Spin conditions in density-matrix bounds: vinylene carbonate (C₃H₂O₃) with C1–O1 at 2.4 Å, (8e, 8o)

The model geometry is planar C2v, with these bond lengths in Å: C1–O1 1.19; C1–O2, C1–O3 1.36; C2–O2, C3–O3 1.36; C2–C3 1.33; C2–H1, C3–H2 1.07. Angles: O3–C1–O2 108°, H1–C2–O2 118°. From there C1–O1 is set to 2.4 Å, the pieces moving rigidly. H is the Coulomb Hamiltonian of 8 electrons in the 8 natural orbitals of a CASSCF/6-31G solution, averaged equally over ³B₁ and ¹A₁, with 18 inner orbitals (9 a₁, 1 a₂, 1 b₁, 7 b₂) kept full. This finite model is defined by its integrals in double precision, and its lower bounds say nothing about the continuum.

Orbitals (C2v labels; main atomic weights):
1 (a₁): σ(C2–C3); C2/C3 2p 71%, C2/C3 2s 26%
2 (b₁): π(C2–C3); C2/C3 2p 96%
3 (a₁): σ(C1–O1); C1 2p 43%, C1 2s 34%
4 (b₁): O1 2pπ
5 (a₁): σ*(C1–O1); O1 2p 85%
6 (b₁): π*(C–O); C1 2p 75%, O2/O3 2p 17%
7 (a₂): π*(C2–C3); C2/C3 2p 93%
8 (b₂): σ*(C2–C3); C2/C3 2s 49%, C2/C3 2p 47%

The determinant Φ with occupations |22211000⟩ and unpaired spins up lies at −338.9775 hartree. E is H's lowest triplet eigenvalue, in millihartree (mEh) from there, and −E will be called the correlation energy. How much does each way of imposing the spin tighten the lower bound, and can the bounds order the triplet and the singlet of this H?

Energy bounds are rounded outwards (lower ones down, upper ones up). The gaps and percentages that follow come from the printed numbers.

⟨H⟩ is linear in the one- and two-electron density matrices (the moments), so its minimum under conditions that every state obeys is a lower bound, here certified in interval arithmetic. The minimizing moments are called the optimum. With annihilators a, occupations n = a†a and their total N, ⟨B†B⟩ ≥ 0 for any linear combination B of monomials aa (D), a†a† (Q) or a†a (G). For aaa (T1) or a†aa (T2), the three-electron terms cancel in ⟨B†B + BB†⟩ ≥ 0. T2′ is ⟨B†B + CC†⟩ ≥ 0, where C is of type a†aa and B adds single annihilators to it.

Full CI (596 ³B₁ functions) gives a state Ψ with the leading weights |22211000⟩ 0.860, |22201100⟩ 0.039, |22112000⟩ 0.032, |20211020⟩ 0.028, |22011200⟩ 0.015, |11211011⟩ 0.0089 and occupations 1.983, 1.927, 1.924, 0.957, 1.032, 0.087, 0.073, 0.017. Ψ proves E ≤ −104.739 and is numerically exact, so a lower bound's gap to that is its own slack. The lowest singlet (¹A₁, led by |22220000⟩ 0.416, |22111100⟩ 0.334) is at most −48.544, the lowest quintet (⁵A₁, led by |22111100⟩ 0.953, |20111120⟩ 0.031) is at most −13.4 and the lowest septet (⁷B₂, led by |21111110⟩ 0.991, |01111112⟩ 0.0043) is at most 211.5.

With only ⟨X(N − 8)⟩ = 0, for X = 1 or a†a, every spin is admitted. ⟨X(S_z − 1)⟩ = 0 admits every S ≥ 1. ⟨S²⟩ = 2 on spin-averaged moments admits mixtures, such as 2/3 singlet and 1/3 quintet (2/3×0 + 1/3×6 = 2). Those trial states give 2/3×(−48.544) + 1/3×(−13.4) ≈ −36.8, which is above E, so this mixture does no harm. One can also fix ⟨S²⟩ together with any S_z of the triplet. In the top component, S_z = 1, which is Ψ's and has 5 ↑ and 3 ↓ electrons, ⟨S₋S₊⟩ = 2 − 1×2 = 0, so ⟨XS₊⟩ = 0 as well.

Lower bounds on E, with gaps over the correlation energy (– was not run):
imposed | moments | DQG | DQG+T1 | DQG+T1+T2′ | seconds | ⟨S²⟩ at DQG
no spin | 334 | −111.17 (6.1%) | −106.010 (1.2%) | −104.870 (0.13%) | 0.4/0.8/3.9 | 1.67
S², averaged | 334 | −110.95 (5.9%) | −105.941 (1.1%) | −104.842 (0.098%) | 0.3/0.7/3.8 | 2.00
S_z = 1 alone | 840 | −108.04 (3.2%) | −105.358 (0.59%) | – | 1.4/2.8 | 2.01
S², S_z = 0 | 840 | −110.65 (5.6%) | −105.816 (1.0%) | – | 1.2/2.6 | 2.00
S², S_z = 1, S₊ | 840 | −108.03 (3.1%) | −105.345 (0.58%) | −104.768 (0.028%) | 1.3/2.7/21 | 2.00

The top component closes 47% of the averaged DQG gap.

Even in the top component, the DQG optimum violates T1, for example on orbitals 2 [π(C2–C3)], 6 [π*(C–O)] and 7 [π*(C2–C3)]. Take B₁ = a₇↓a₂↓a₂↑ and B₂ = a₇↓a₆↑a₂↓ (braces are anticommutators).
rounded mean of | Ψ | DQG
{B₁†, B₁} = n₂↑n₂↓n₇↓ + (1−n₂↑)(1−n₂↓)(1−n₇↓) = 1 − n₂↑ − n₂↓ − n₇↓ + n₂↑n₂↓ + n₂↑n₇↓ + n₂↓n₇↓ | 0.0005 | 0.0021
{B₂†, B₂} = n₂↓n₆↑n₇↓ + (1−n₂↓)(1−n₆↑)(1−n₇↓) | 0.0010 | 0.0002
{B₁†, B₂} = −[n₂↓n₇↓ − (1−n₂↓)(1−n₇↓)]a†₂↑a₆↑ = (1 − n₂↓ − n₇↓)a†₂↑a₆↑ | 0.0000 | 0.0038
In the last column the cross term's size exceeds the Cauchy–Schwarz limit √(0.0021×0.0002) = 0.0006. For B = B₁ − B₂, ⟨B†B + BB†⟩ = 0.0021 + 0.0002 − 2×0.0038 = −0.0053, against 0.0015 in Ψ. Alone, this 2×2 block gives E ≥ −108.00, closing 0.9% of the gap.

There too, the DQG optimum violates T2, for example on orbitals 3 [σ(C1–O1)], 6 [π*(C–O)] and 8 [σ*(C2–C3)]. Take B₁ = a†₃↓a₈↓a₆↑ and B₂ = a†₆↓a₈↓a₃↑.
rounded mean of | Ψ | DQG
{B₁†, B₁} = (1−n₃↓)n₆↑n₈↓ + n₃↓(1−n₆↑)(1−n₈↓) = n₃↓ − n₃↓n₆↑ − n₃↓n₈↓ + n₆↑n₈↓ | 0.8923 | 0.9038
{B₂†, B₂} = n₃↑(1−n₆↓)n₈↓ + (1−n₃↑)n₆↓(1−n₈↓) | 0.0241 | 0.0136
{B₁†, B₂} = −[n₈↓ + (1−n₈↓)]a†₆↑a†₆↓a₃↓a₃↑ = −a†₆↑a†₆↓a₃↓a₃↑ | 0.1186 | 0.1205
In the last column the cross term's size exceeds the Cauchy–Schwarz limit √(0.9038×0.0136) = 0.1109. For B = B₁ − 7B₂, ⟨B†B + BB†⟩ = 0.9038 + 49×0.0136 − 14×0.1205 = −0.1168, against 0.4128 in Ψ. Alone, this 2×2 block gains next to nothing.

With averaged moments, the DQG optimum violates T1, for example on orbitals 3 [σ(C1–O1)], 4 [O1 2pπ], 5 [σ*(C1–O1)] and 6 [π*(C–O)]. Take B₁ = a₅↑a₄↑a₃↑ and B₂ = a₆↑a₅↑a₃↑.
rounded mean of | averaged Ψ | DQG
{B₁†, B₁} = n₃↑n₄↑n₅↑ + (1−n₃↑)(1−n₄↑)(1−n₅↑) = 1 − n₃↑ − n₄↑ − n₅↑ + n₃↑n₄↑ + n₃↑n₅↑ + n₄↑n₅↑ | 0.318 | 0.301
{B₂†, B₂} = n₃↑n₅↑n₆↑ + (1−n₃↑)(1−n₅↑)(1−n₆↑) | 0.016 | −0.001
{B₁†, B₂} = −[n₃↑n₅↑ − (1−n₃↑)(1−n₅↑)]a†₄↑a₆↑ = (1 − n₃↑ − n₅↑)a†₄↑a₆↑ | 0.070 | 0.062
The last column's −0.001 for B₂ is already impossible, and the cross term makes it worse. For B = B₁ − 3B₂, ⟨B†B + BB†⟩ = 0.301 − 9×0.001 − 6×0.062 = −0.080, against 0.042 in the averaged Ψ.

The singlet is bounded with averaged moments and ⟨S²⟩ = 0. With the top component's bounds and the two trial energies, that encloses its height above the triplet.
conditions | singlet ≥ | at least | at most
DQG | −71.3 | −71.3 − (−104.739) = 33.439 | −48.544 − (−108.03) = 59.486
DQG+T1 | −53.18 | −53.18 − (−104.739) = 51.559 | −48.544 − (−105.345) = 56.801
DQG+T1+T2′ | −50.342 | −50.342 − (−104.739) = 54.397 | −48.544 − (−104.768) = 56.224
DQG proves that the triplet is the lower of the two in these orbitals, and the last rung pins the splitting to a width of 1.827, or 3.3% of the trial energies' difference.